Contact wells on a network of wires

(a) A network has the vertices A, B, wires of lengths AB = 1, and one infinite lead at B. A continuous ψ on it has the energy ∫ψ′² − Σgᵢψ(i)², with g = (3/2, 1/2) at the vertices. Enclose the lowest energy E₀.
(b) As in (a), with g = (2, 1/2).

Bounds are rounded outwards (lower ones down, upper ones up). Gaps and percentages come from the rounded numbers as printed.

(a) At fixed values v on the wells, the least ∫(ψ′² + κ²ψ²) is κv·Mv. A stretch of length L adds coth κL to M's diagonal at both ends and −1/sinh κL between them, and a half-line adds 1. So E₀ ≥ −κ² exactly when κM − diag g ≥ 0, and as no off-diagonal entry is positive it is enough that κ(Mv)ᵢ ≥ gᵢvᵢ for one positive v. Rational e^κ makes M rational.

κ = ln 8 gives (coth, 1/sinh) = (65/63, 16/63) for L = 1. With v = (1, 1),
  (7/9) ln 8 ≥ 3/2, as (Mv)₁ = 65/63 − 16/63 = 7/9
  (16/9) ln 8 ≥ 1/2, as (Mv)₂ = −16/63 + 128/63 = 16/9
so E₀ ≥ −ln²8 > −4.33.

κ = ln 5 gives (coth, 1/sinh) = (13/12, 5/12) for L = 1. With v = (3, 1),
  (17/6) ln 5 ≥ 9/2, as (Mv)₁ = 13/4 − 5/12 = 17/6
  (5/6) ln 5 ≥ 1/2, as (Mv)₂ = −5/4 + 25/12 = 5/6
so E₀ ≥ −ln²5 > −2.60.

κ = ln(9/2) gives (coth, 1/sinh) = (85/77, 36/77) for L = 1. Then v = (3, 1) has Mv = (219/77, 54/77), and κv·Mv = (657/77 + 54/77) ln(9/2) < 27/2 + 1/2 = Σgv². So E₀ ≤ −ln²(9/2) < −2.26.

So −2.60 ≤ E₀ ≤ −2.26, a gap of 15% of |E₀|. Numerically (uncertified) E₀ ≈ −2.334. On the same scale the lower bounds −4.33 and −2.60 miss it by 86% and 11%, and the upper by 3.2%.

(b) κ = ln 12 gives (coth, 1/sinh) = (145/143, 24/143) for L = 1. With v = (1, 1),
  (11/13) ln 12 ≥ 2, as (Mv)₁ = 145/143 − 24/143 = 11/13
  (24/13) ln 12 ≥ 1/2, as (Mv)₂ = −24/143 + 288/143 = 24/13
so E₀ ≥ −ln²12 > −6.18.

κ = ln 8 gives (coth, 1/sinh) = (65/63, 16/63) for L = 1. With v = (4, 1),
  (244/63) ln 8 ≥ 8, as (Mv)₁ = 260/63 − 16/63 = 244/63
  (64/63) ln 8 ≥ 1/2, as (Mv)₂ = −64/63 + 128/63 = 64/63
so E₀ ≥ −ln²8 > −4.33.

κ = ln 7 gives (coth, 1/sinh) = (25/24, 7/24) for L = 1. Then v = (4, 1) has Mv = (31/8, 7/8), and κv·Mv = (31/2 + 7/8) ln 7 < 32 + 1/2 = Σgv². So E₀ ≤ −ln²7 < −3.78.

So −4.33 ≤ E₀ ≤ −3.78, a gap of 14% of |E₀|. Numerically (uncertified) E₀ ≈ −4.041. On the same scale the lower bounds −6.18 and −4.33 miss it by 53% and 7.2%, and the upper by 6.5%.